# What squares of pair operators can't prove: 6 electrons in 5 orbitals of formyl cyanide with its C2–C3 bond stretched to 1.65 Å

Formyl cyanide (C₂HNO, SMILES O=CC#N, with its heavy atoms numbered from the left), with its C2–C3 bond stretched from 1.45 to 1.65 Å. It lies in the xy plane. Bond lengths in Å: C3–N 1.14. We keep 6 electrons in 5 localized RHF/6-31G orbitals, and freeze the other 22. Filled in the mean field: 1 = σ(C2–C3), 2 = p(O), 3 = πz(C3–N). Empty: 4 = πz*(C3–N), 5 = σ*(C2–C3).

H = Σ h_pq E_pq + ½ Σ (pq|rs) (E_pq E_rs − δ_qr E_ps), where E_pq = a†_p↑ a_q↑ + a†_p↓ a_q↓. It is defined by these rounded integrals, in units of 5 millihartree, with h_pq = h_qp and (pq|rs) = (qp|rs) = (rs|pq). Any others are zero.
h11 = −549, h22 = −453, h33 = −422, h44 = −354, h55 = −398, h12 = 14, h15 = 14, h25 = 10, h34 = −48
(11|11) = 129, (11|22) = 58, (11|33) = 74, (11|44) = 81, (11|55) = 121, (22|22) = 150, (22|33) = 36, (22|44) = 37, (22|55) = 71, (33|33) = 103, (33|44) = 105, (33|55) = 69, (44|44) = 112, (44|55) = 75, (55|55) = 125
(12|12) = 1, (13|13) = 5, (14|14) = 7, (15|15) = 30, (25|25) = 7, (34|34) = 32, (35|35) = 2, (45|45) = 4
(11|12) = 1, (11|15) = −5, (11|25) = −12, (11|34) = 23, (22|12) = −2, (22|15) = 11, (22|25) = 20, (22|34) = 6, (33|12) = 3, (33|15) = −17, (33|25) = −6, (33|34) = −6, (44|12) = 4, (44|15) = −20, (44|25) = −7, (44|34) = −6, (55|12) = −1, (55|15) = 5, (55|25) = −10, (55|34) = 20
(12|15) = −5, (12|34) = 1, (13|14) = 5, (13|23) = 1, (13|24) = 1, (13|35) = −3, (13|45) = −4, (14|23) = 1, (14|24) = 1, (14|35) = −4, (14|45) = −5, (15|25) = 1, (15|34) = −8, (23|35) = −1, (23|45) = −1, (24|35) = −1, (24|45) = −1, (25|34) = −2, (35|45) = 3

Proved bounds are rounded outwards, and gaps and percentages come from the printed numbers. Means, estimates and other approximate numbers below are rounded one at a time, so a list of them can miss its exact total in the last digit, and one that shows as zero may just be small.

A lower bound L on the lowest energy E of 6 electrons is proved by writing H − L as a sum of squares |A|² = A†A, plus terms that vanish for 6 electrons. Suppose that each A is a linear combination of annihilators and products of two annihilators, or is the adjoint of one. These are the D and Q conditions on the two-electron density matrix. How high can L be? It can't exceed the mean of H under any linear rule for taking means that gives 1 the mean 1, those vanishing terms the mean 0, and each such square a nonnegative mean, even if no state has those means. The aim is to build such a rule by hand, with as low an energy as possible, and then to find a square of another type that rules it out.

## How pairs couple

The mean-field determinant Φ = |22200⟩ has the energy −2·549 − 2·453 − 2·422 + 129 + 150 + 103 + 4·58 + 4·74 + 4·36 − 2·1 − 2·5 = −1806. Let P_pp = a_p↓ a_p↑ and P_pq = a_q↓ a_p↑ + a_p↓ a_q↑ remove singlet pairs, and let R_pq = (√2 a_q↑ a_p↑, a_q↓ a_p↑ + a_q↑ a_p↓, √2 a_q↓ a_p↓) remove a triplet pair. Write P12 for P_pq with p = 1 and q = 2, and so on. Each of these operators with p ≠ q is √2 times a normalized one.

H moves a normalized pair from the filled orbitals i, j to the empty orbitals a, b with the amplitude (ia|jb) + (ib|ja) for a singlet and (ia|jb) − (ib|ja) for a triplet, except that each doubly occupied orbital brings a factor 1/√2. Where that factor occurs once, we use 0.7, which keeps the numbers rational and just shrinks that excitation by 1%.

| singlet from | to 44 | to 45 | to 55 |
| --- | --- | --- | --- |
| 11 | 7 | 0 | 30 |
| 12 | 1.4 | 0 | 1.4 |
| 13 | 0 | −12 | 0 |
| 22 | 0 | 0 | 7 |
| 23 | 0 | −3 | 0 |
| 33 | 32 | 0 | 2 |

| triplet from | to 45 |
| --- | --- |
| 12 | 0 |
| 13 | 4 |
| 23 | 1 |

## A density matrix that no state has

In a real state, each excitation with the amplitude t has to be paid for with a probability t² of being excited. But pair operators can't tell whether several excitations share the same probability. Choose some filled orbitals and as many empty ones, and let Ω be Φ with all the electrons of the first moved into the second. Match the pairs in the first set one-to-one with those in the second, singlets with singlets and triplets with triplets, and let χ be the sum of those pair excitations of Φ, each with the sign that lowers the energy. Then take means with
ρ = (|Φ⟩⟨Φ| + t |χ⟩⟨Φ| + t |Φ⟩⟨χ| + t² |Ω⟩⟨Ω|)/(1 + t²).
With two or more orbitals in each set, this isn't a positive operator. But if A removes two electrons, with the vectors of coefficients x on the chosen filled pairs and y on the chosen empty ones, then |AΦ| ≥ |x|, |AΩ| ≥ |y| and |⟨Aχ|AΦ⟩| ≤ |x||y|. So the mean of |A|² is at least (|x| − t|y|)²/(1 + t²) ≥ 0. The same holds if A adds two, with x and y exchanged, and operators that add or remove one electron don't see χ at all. With v = −⟨χ|H|Φ⟩, which is the sum of the sizes of the matched amplitudes with each triplet counted three times, and Δ for the energy of Ω above Φ, the mean of H lies (2tv − t²Δ)/(1 + t²) below that in Φ. The best t makes this √(Δ²/4 + v²) − Δ/2. Of the choices that empty just one orbital, the table has only the main ones.

| emptied | filled | v for the best matching | Δ | lowering |
| --- | --- | --- | --- | --- |
| 1 | 5 | 30 | 324 | 2.75 |
| 3 | 4 | 32 | 173 | 5.73 |
| 12 | 45 | 30 + 1.4 = 31.4 | 718 | 1.37 |
| 13 | 45 | 30 + 12 + 32 + 3·4 = 86 | 493 | 14.57 |
| 23 | 45 | 7 + 3 + 32 + 3·1 = 45 | 596 | 3.38 |

The best choice has Ω = |02022⟩ and
χ = (−P55†P11 + 0.5 P45†P13 − P44†P33 − 0.5 R45†·R13) Φ.
The best t is the unrounded lowering divided by v, so take t = 0.17. The mean of H is then −1806 − 14.9923/1.0289 ≤ −1820.57, and no proof from these squares can give a higher L.

For comparison, diagonalizing gives E ≈ −1815.48, and solving the semidefinite program shows that the best such proof gives L ≈ −1823.61 (both computed, not proved). So the true correlation energy is about 9.48, these squares allow 17.61, and ρ accounts for 63% of the difference.

## Looking for a square that it makes negative

The flaw in ρ is that one rare event, Ω, supports many excitations at once. An operator that undoes one electron's excitation can see that, because it meets every pair excitation that this electron is part of. So try squares of A + Σ c B, where A is E_ia, or the spin vector S_ia = ½ a_i† σ a_a with σ the Pauli matrices, and each B is an excitation E_bj or S_bj. Here i and j are among the orbitals that Ω empties, and a and b among those that it fills. Leaving out the factor 1/(1 + t²), the mean of |E_ia|² is 2t², from Ω, that of |E_bj|² is 2, from Φ, and that of E_ia†E_bj is t m, where m = ⟨χ|E_ai E_bj|Φ⟩. Different B have no cross terms. The best coefficients are therefore c = −t m/2, and leave (2 − Σ m²/2) t². For spin vectors, with m = ⟨χ|S_ai·S_bj|Φ⟩, each 2 becomes 1.5.

| A | m | lowest mean, divided by t² |
| --- | --- | --- |
| E15 | −2 with E51, 4 with E43 | −8.00 |
| E34 | 4 with E51, −2 with E43 | −8.00 |

The lowest mean is exactly zero for the other choices of A, which are E14, E35, S14, S15, S34 and S35.

So ρ fails the G condition. Take the square |E15 + 0.17 E51 − 0.34 E43|². Its values in Φ, between Φ and χ, and in Ω are 0.289, −1.7 and 2, so its mean is
(0.289 − 3.4 t + 2 t²)/(1 + t²) ≈ −0.22.
A square can't have a negative mean in any state, so no state, pure or mixed, has the one- and two-electron density matrices of ρ.

## What such squares add to the proof

A square can raise L only if it is negative under every rule that reaches L, and it stays useful in a tight proof only if it is nearly zero in the true ground state. These can pull apart, so beside each of the most negative ones, up to five in all, try the same operators with the coefficients that make it smallest in the ground state. The last column is the rise in the best L when that one square is allowed too (computed, not proved).

| operator to square | mean with ρ | mean in the ground state | rise in L |
| --- | --- | --- | --- |
| E15 + 0.17 E51 − 0.34 E43 | −0.225 | 0.199 | 0.28 |
| E15 + 0.09 E51 − 0.03 E43 | −0.025 | 0.000 | 1.86 |
| E34 − 0.34 E51 + 0.17 E43 | −0.225 | 0.193 | 0.29 |
| E34 − 0.03 E51 + 0.18 E43 | −0.038 | 0.001 | 2.63 |

## Result

It is proved that squares of pair operators alone can't give a bound above −1820.57 for this Hamiltonian, which is about 25 millihartree below the computed E. With all the squares in the last table they would give about −1819.84, and with every square of a one-electron operator (the full G condition) about −1815.95.

# The same method for 6 electrons in 5 orbitals of formyl cyanide with its C2–C3 bond stretched to 2.35 Å

Formyl cyanide (C₂HNO, SMILES O=CC#N, with its heavy atoms numbered from the left), with its C2–C3 bond stretched from 1.45 to 2.35 Å. It lies in the xy plane. Bond lengths in Å: O–C2 1.20; C3–N 1.15. We keep 6 electrons in 5 localized RHF/6-31G orbitals, and freeze the other 22. Filled in the mean field: 1 = σ(C2–C3), 2 = π(O–C2), 3 = πz(C3–N). Empty: 4 = πz*(C3–N), 5 = σ*(O–C2–C3).

H = Σ h_pq E_pq + ½ Σ (pq|rs) (E_pq E_rs − δ_qr E_ps), where E_pq = a†_p↑ a_q↑ + a†_p↓ a_q↓. It is defined by these rounded integrals, in units of 5 millihartree, with h_pq = h_qp and (pq|rs) = (qp|rs) = (rs|pq). Any others are zero.
h11 = −447, h22 = −428, h33 = −388, h44 = −325, h55 = −375, h12 = 10, h15 = 20, h25 = 7, h34 = −37
(11|11) = 104, (11|22) = 51, (11|33) = 69, (11|44) = 77, (11|55) = 85, (22|22) = 137, (22|33) = 30, (22|44) = 32, (22|55) = 84, (33|33) = 104, (33|44) = 105, (33|55) = 51, (44|44) = 111, (44|55) = 56, (55|55) = 103
(12|12) = 3, (13|13) = 5, (14|14) = 8, (15|15) = 24, (25|25) = 20, (34|34) = 32, (35|35) = 2, (45|45) = 3
(11|12) = 1, (11|15) = −15, (11|25) = −14, (11|34) = 21, (22|15) = 17, (22|25) = 27, (22|34) = 5, (33|12) = 4, (33|15) = −18, (33|25) = −7, (33|34) = −8, (44|12) = 4, (44|15) = −22, (44|25) = −8, (44|34) = −4, (55|12) = −5, (55|15) = 11, (55|25) = −9, (55|34) = 13
(12|15) = −7, (12|25) = 4, (12|34) = 1, (13|14) = 6, (13|23) = 1, (13|24) = 1, (13|35) = −2, (13|45) = −3, (14|23) = 1, (14|24) = 1, (14|35) = −3, (14|45) = −5, (15|25) = −1, (15|34) = −8, (24|45) = −1, (25|34) = −2, (35|45) = 2

A lower bound L on the lowest energy E of 6 electrons is proved by writing H − L as a sum of squares |A|² = A†A, plus terms that vanish for 6 electrons. Suppose that each A is a linear combination of annihilators and products of two annihilators, or is the adjoint of one.

## How pairs couple

The mean-field determinant Φ = |22200⟩ has the energy −2·447 − 2·428 − 2·388 + 104 + 137 + 104 + 4·51 + 4·69 + 4·30 − 2·3 − 2·5 = −1597.

| singlet from | to 44 | to 45 | to 55 |
| --- | --- | --- | --- |
| 11 | 8 | 0 | 24 |
| 12 | 1.4 | 0 | −1.4 |
| 13 | 0 | −11 | 0 |
| 22 | 0 | 0 | 20 |
| 23 | 0 | −2 | 0 |
| 33 | 32 | 0 | 2 |

| triplet from | to 45 |
| --- | --- |
| 12 | 0 |
| 13 | 5 |
| 23 | 2 |

## A density matrix that no state has

Of the choices that empty just one orbital, the table has only the main ones.

| emptied | filled | v for the best matching | Δ | lowering |
| --- | --- | --- | --- | --- |
| 1 | 5 | 24 | 175 | 3.23 |
| 3 | 4 | 32 | 167 | 5.92 |
| 12 | 45 | 8 + 20 = 28 | 513 | 1.52 |
| 13 | 45 | 24 + 11 + 32 + 3·5 = 82 | 334 | 19.05 |
| 23 | 45 | 20 + 2 + 32 + 3·2 = 60 | 423 | 8.35 |

The best choice has Ω = |02022⟩ and
χ = (−P55†P11 + 0.5 P45†P13 − P44†P33 − 0.5 R45†·R13) Φ.
The best t is the unrounded lowering divided by v, so take t = 0.23. The mean of H is then −1597 − 20.0514/1.0529 ≤ −1616.04, and no proof from these squares can give a higher L.

For comparison, diagonalizing gives E ≈ −1608.91, and solving the semidefinite program shows that the best such proof gives L ≈ −1620.67 (both computed, not proved). So the true correlation energy is about 11.91, these squares allow 23.67, and ρ accounts for 61% of the difference.

## Looking for a square that it makes negative

| A | m | lowest mean, divided by t² |
| --- | --- | --- |
| E15 | −2 with E51, 4 with E43 | −8.00 |
| E34 | 4 with E51, −2 with E43 | −8.00 |

The lowest mean is exactly zero for the other choices of A, which are E14, E35, S14, S15, S34 and S35.

So ρ fails the G condition. Take the square |E15 + 0.23 E51 − 0.46 E43|². Its values in Φ, between Φ and χ, and in Ω are 0.529, −2.3 and 2, so its mean is
(0.529 − 4.6 t + 2 t²)/(1 + t²) ≈ −0.40.
A square can't have a negative mean in any state, so no state, pure or mixed, has the one- and two-electron density matrices of ρ.

## What such squares add to the proof

The last column is the rise in the best L when that one square is allowed too (computed, not proved).

| operator to square | mean with ρ | mean in the ground state | rise in L |
| --- | --- | --- | --- |
| E15 + 0.23 E51 − 0.46 E43 | −0.402 | 0.353 | 1.31 |
| E15 + 0.14 E51 − 0.05 E43 | −0.067 | 0.004 | 0.59 |
| E34 − 0.46 E51 + 0.23 E43 | −0.402 | 0.342 | 1.54 |
| E34 − 0.05 E51 + 0.18 E43 | −0.078 | 0.002 | 1.87 |

## Result

It is proved that squares of pair operators alone can't give a bound above −1616.04 for this Hamiltonian, which is about 36 millihartree below the computed E. With all the squares in the last table they would give about −1617.11, and with every square of a one-electron operator (the full G condition) about −1609.64.

# The same method for 8 electrons in 6 orbitals of nitric acid

Nitric acid (HNO₃, SMILES O[N+](=O)[O-], with its heavy atoms numbered from the left). It lies in the xy plane. Bond lengths in Å: O1–N 1.39; N–O3 1.19; N–O4 1.17. We keep 8 electrons in 6 localized RHF/6-31G* orbitals, and freeze the other 24. Filled in the mean field: 1 = σ(O1–N), 2 = πz(N–O4), 3 = p(O3), 4 = p(O4). Empty: 5 = πz*(O3–N–O4), 6 = σ*(O1–N).

H = Σ h_pq E_pq + ½ Σ (pq|rs) (E_pq E_rs − δ_qr E_ps), where E_pq = a†_p↑ a_q↑ + a†_p↓ a_q↓. It is defined by these rounded integrals, in units of 10 millihartree, with h_pq = h_qp and (pq|rs) = (qp|rs) = (rs|pq). Any others are zero.
h11 = −393, h22 = −379, h33 = −309, h44 = −372, h55 = −337, h66 = −299, h13 = 13, h14 = −16, h16 = 37, h25 = −3, h34 = 3, h36 = −8, h46 = −4
(11|11) = 81, (11|22) = 37, (11|33) = 33, (11|44) = 33, (11|55) = 46, (11|66) = 72, (22|22) = 64, (22|33) = 29, (22|44) = 62, (22|55) = 50, (22|66) = 39, (33|33) = 76, (33|44) = 26, (33|55) = 43, (33|66) = 35, (44|44) = 76, (44|55) = 45, (44|66) = 36, (55|55) = 55, (55|66) = 48, (66|66) = 69
(12|12) = 1, (13|13) = 1, (14|14) = 1, (15|15) = 2, (16|16) = 20, (24|24) = 3, (25|25) = 14, (26|26) = 1, (35|35) = 1, (36|36) = 3, (45|45) = 1, (46|46) = 3, (56|56) = 2
(11|13) = 1, (11|14) = −1, (11|25) = −9, (11|34) = −1, (11|36) = 6, (11|46) = −6, (22|13) = −1, (22|14) = 2, (22|16) = −8, (22|25) = 9, (22|36) = 2, (22|46) = 4, (33|13) = −2, (33|16) = −5, (33|25) = −8, (33|34) = 1, (33|36) = −8, (33|46) = −2, (44|14) = 2, (44|16) = −5, (44|25) = 14, (44|34) = 1, (44|36) = 2, (44|46) = 8, (55|13) = −2, (55|14) = 2, (55|16) = −11, (55|25) = −5, (66|13) = 1, (66|14) = −1, (66|16) = −1, (66|25) = −9, (66|34) = −1, (66|36) = 5, (66|46) = −6
(12|15) = −1, (12|26) = −1, (12|56) = 1, (13|16) = 3, (13|25) = 1, (14|16) = −3, (15|26) = 1, (15|56) = −2, (16|25) = 4, (16|36) = 1, (16|46) = −1, (24|45) = 2, (24|56) = 1, (25|34) = 1, (25|46) = 5, (26|56) = −1, (36|46) = −1

A lower bound L on the lowest energy E of 8 electrons is proved by writing H − L as a sum of squares |A|² = A†A, plus terms that vanish for 8 electrons. Suppose that each A is a linear combination of annihilators and products of two annihilators, or is the adjoint of one.

## How pairs couple

The mean-field determinant Φ = |222200⟩ has the energy −2·393 − 2·379 − 2·309 − 2·372 + 81 + 64 + 76 + 76 + 4·37 + 4·33 + 4·33 + 4·29 + 4·62 + 4·26 − 2·1 − 2·1 − 2·1 − 2·3 = −1741.

| singlet from | to 55 | to 56 | to 66 |
| --- | --- | --- | --- |
| 11 | 2 | 0 | 20 |
| 12 | 0 | 5 | 0 |
| 13 | 0 | 0 | 1.4 |
| 14 | 0 | 0 | −1.4 |
| 22 | 14 | 0 | 1 |
| 23 | 0 | 0 | 0 |
| 24 | 0 | 5 | 0 |
| 33 | 1 | 0 | 3 |
| 34 | 0 | 0 | −1.4 |
| 44 | 1 | 0 | 3 |

| triplet from | to 56 |
| --- | --- |
| 12 | −3 |
| 13 | 0 |
| 14 | 0 |
| 23 | 0 |
| 24 | 5 |
| 34 | 0 |

## A density matrix that no state has

Of the choices that empty just one orbital, the table has only the main ones.

| emptied | filled | v for the best matching | Δ | lowering |
| --- | --- | --- | --- | --- |
| 1 | 6 | 20 | 196 | 2.02 |
| 2 | 5 | 14 | 99 | 1.94 |
| 12 | 56 | 20 + 5 + 14 + 3·3 = 48 | 295 | 7.61 |
| 13 | 56 | 20 + 1 = 21 | 303 | 1.45 |
| 14 | 56 | 20 + 1 = 21 | 291 | 1.51 |
| 23 | 56 | 14 + 3 = 17 | 282 | 1.02 |
| 24 | 56 | 14 + 5 + 3 + 3·5 = 37 | 396 | 3.43 |
| 34 | 56 | 3 + 1 = 4 | 282 | 0.06 |

The best choice has Ω = |002222⟩ and
χ = (−P66†P11 − 0.5 P56†P12 − P55†P22 + 0.5 R56†·R12) Φ.
The best t is the unrounded lowering divided by v, so take t = 0.16. The mean of H is then −1741 − 7.808/1.0256 ≤ −1748.61, and no proof from these squares can give a higher L.

For comparison, diagonalizing gives E ≈ −1746.19, and solving the semidefinite program shows that the best such proof gives L ≈ −1752.02 (both computed, not proved). So the true correlation energy is about 5.19, these squares allow 11.02, and ρ accounts for 42% of the difference.

## Looking for a square that it makes negative

| A | m | lowest mean, divided by t² |
| --- | --- | --- |
| E16 | −2 with E61, −4 with E52 | −8.00 |
| E25 | −4 with E61, −2 with E52 | −8.00 |

The lowest mean is exactly zero for the other choices of A, which are E15, E26, S15, S16, S25 and S26.

So ρ fails the G condition. Take the square |E16 + 0.16 E61 + 0.32 E52|². Its values in Φ, between Φ and χ, and in Ω are 0.256, −1.6 and 2, so its mean is
(0.256 − 3.2 t + 2 t²)/(1 + t²) ≈ −0.20.
A square can't have a negative mean in any state, so no state, pure or mixed, has the one- and two-electron density matrices of ρ.

## What such squares add to the proof

The last column is the rise in the best L when that one square is allowed too (computed, not proved).

| operator to square | mean with ρ | mean in the ground state | rise in L |
| --- | --- | --- | --- |
| E16 + 0.16 E61 + 0.32 E52 | −0.200 | 0.176 | 0.11 |
| E16 + 0.1 E61 + 0.03 E52 | −0.029 | 0.002 | 1.15 |
| E25 + 0.32 E61 + 0.16 E52 | −0.200 | 0.181 | 0.06 |
| E25 + 0.03 E61 + 0.14 E52 | −0.035 | 0.012 | 0.30 |

## Result

It is proved that squares of pair operators alone can't give a bound above −1748.61 for this Hamiltonian, which is about 24 millihartree below the computed E. With all the squares in the last table they would give about −1750.58, and with every square of a one-electron operator (the full G condition) about −1746.42.